The scattering length of the finite-range potential −r ln r in the s wave, bounded by its Born series

In the continuum in three dimensions, H = −∇² + g v(r) (ħ = 1, mass ½), with v(r) = −r ln r for r < 1 and v = 0 beyond. At zero energy and ℓ = 0 the radial function R approaches 1 − a/r. How tightly do N Born terms confine a at g = −6.7 and g = 15, and what changes with ℓ = 1?

Bounds are rounded outwards (lower ones down, upper ones up), as is the limit on the eigenvalues x, but coefficients in formulas go to the nearest. Percentages, except shares of μ, come from the printed numbers.

Expand R = Σ(−g)ⁿfₙ from the free solution f₀ = 1. Later orders are bounded and solve −fₙ₊₁″ − 2fₙ₊₁′/r = v fₙ with fₙ₊₁′(1) = −fₙ₊₁(1). Then a = m₀g − m₁g² + m₂g³ − …, with mₙ = fₙ₊₁(1).

v f₀ = −r ln(r)
f₁ = 1/9 − 7r³/144 + r³ ln(r)/12
m₀ = 1/16 = 0.0625
v f₁ = −r ln(r)/9 + 7r⁴ ln(r)/144 − r⁴ ln²(r)/12
f₂ = 53/5184 − 7r³/1296 + r³ ln(r)/108 + 1145r⁶/1778112 − 101r⁶ ln(r)/42336 + r⁶ ln²(r)/504
m₁ = 15/2744 ≈ 0.005466472
m₂ = 106943/219520000, m₃ ≈ 0.00004349589, m₄ ≈ 3.884239×10⁻⁶

These are moments of a positive measure μ on the eigenvalues x of the Birman–Schwinger kernel K = √v (−∇²)⁻¹ √v, and a = ∫ g dμ/(1 + gx). Here Tr K = 1/9 ≈ 0.11111, which exceeds each x, so 0 < x < 1/9. For g > −9, Jensen's inequality for dμ shows that (g/16)/(1 + 30g/343) is below a for repulsion and above it for attraction. For x dμ it gives a ≤ g/16 − (15g²/2744)/(1 + 0.0891192g). For (1 − 9x)dμ, whose mean is (m₁ − 9m₂)/(m₀ − 9m₁) ≈ 0.0813401, it gives a ≥ 0.0496446g/(1 + 0.0813401g) + 0.0128554g/(1 + g/9). With m₀m₂ − m₁² ≈ 5.6565×10⁻⁷, m₀m₃ − m₁m₂ ≈ 5.5406×10⁻⁸ and m₁m₃ − m₂² ≈ 4.3696×10⁻¹⁰, the two-point Gauss rule sharpens the first formula to (g/16 + 0.000655490g²)/(1 + 0.0979514g + 0.000772498g²). Decimals are shown rounded, while these formulas, the Born sums and the bounds use unrounded ones. The tables use such rules for N moments, fixing nodes at the ends of the range as needed (Radau, Lobatto), and gaps are relative to a as found by direct integration.

At g = −6.7 the sector has no bound state, since 6.7 < 9:
N | Born sum | lower | upper | gap
1 | −0.4188 | −1.64 | −0.41 | 120%
2 | −0.6641 | −1.38 | −1.011 | 36%
3 | −0.8107 | −1.069 | −1.0278 | 4.0%
4 | −0.8983 | −1.0317 | −1.0288633 | 0.28%
5 | −0.9508 | −1.028898 | −1.02887204 | 0.0025%
Direct integration (uncertified) gives −1.02887222, so the four-term sum misses by 13% and the Gauss rule by 0.00087%.

At g = 15 the series diverges, its radius being below m₀/m₁ ≈ 11.43:
N | Born sum | lower | upper | gap
1 | 0.9375 | 0.351 | 0.938 | 143%
2 | −0.2925 | 0.4055 | 0.477 | 17%
3 | 1.352 | 0.4077 | 0.41116 | 0.84%
4 | −0.8502 | 0.4104998 | 0.41088 | 0.093%
5 | 2.099 | 0.4105036 | 0.41050971 | 0.0015%
Direct integration (uncertified) gives 0.41050930, so the upper bound has 98% of the slack at N = 4.

With ℓ = 1, R approaches r − a/r², R/r = Σ(−g)ⁿfₙ, f₀ = 1 and −fₙ₊₁″ − 4fₙ₊₁′/r = v fₙ with fₙ₊₁′(1) = −3fₙ₊₁(1):
v f₀ = −r ln(r)
f₁ = 1/27 − r³/36 + r³ ln(r)/18
m₀ = 1/108 ≈ 0.009259259
v f₁ = −r ln(r)/27 + r⁴ ln(r)/36 − r⁴ ln²(r)/18
f₂ = 11/11664 − r³/972 + r³ ln(r)/486 + 83r⁶/314928 − 19r⁶ ln(r)/17496 + r⁶ ln²(r)/972
m₁ = 7/39366 ≈ 0.0001778184
v f₂ = −11r ln(r)/11664 + r⁴ ln(r)/972 − r⁴ ln²(r)/486 − 83r⁷ ln(r)/314928 + 19r⁷ ln²(r)/17496 − r⁷ ln³(r)/972
f₃ = 547/25509168 − 11r³/419904 + 11r³ ln(r)/209952 + 83r⁶/8503056 − 19r⁶ ln(r)/472392 + r⁶ ln²(r)/26244 − 1031r⁹/816293376 + 181r⁹ ln(r)/22674816 − 59r⁹ ln²(r)/3779136 + r⁹ ln³(r)/104976
m₂ = 1019/272097792 ≈ 3.744977×10⁻⁶
m₃ ≈ 8.045412×10⁻⁸
Now Tr K = 1/27 ≈ 0.037037 and Tr K² = 1/1944 ≈ 0.00051440, so 0 < x < 1/44. For g > −44, 0.00239107g/(1 + 887g/97632) + 0.00686819g/(1 + g/44) ≤ a ≤ g/108 − (7g²/39366)/(1 + 1019g/48384). At g = −6.7 that is −0.0713412 ≤ a ≤ −0.0713307, around the integrated −0.071335204, a gap of 0.015% instead of 4.0%. The Gauss rule (g/108 + 0.0000615750g²)/(1 + 0.0258545g + 0.0000920623g²) gives a ≤ −0.071335171. Numerically, the largest x is 1/46.24 instead of 1/11.20, and its share of μ 86% instead of 98%.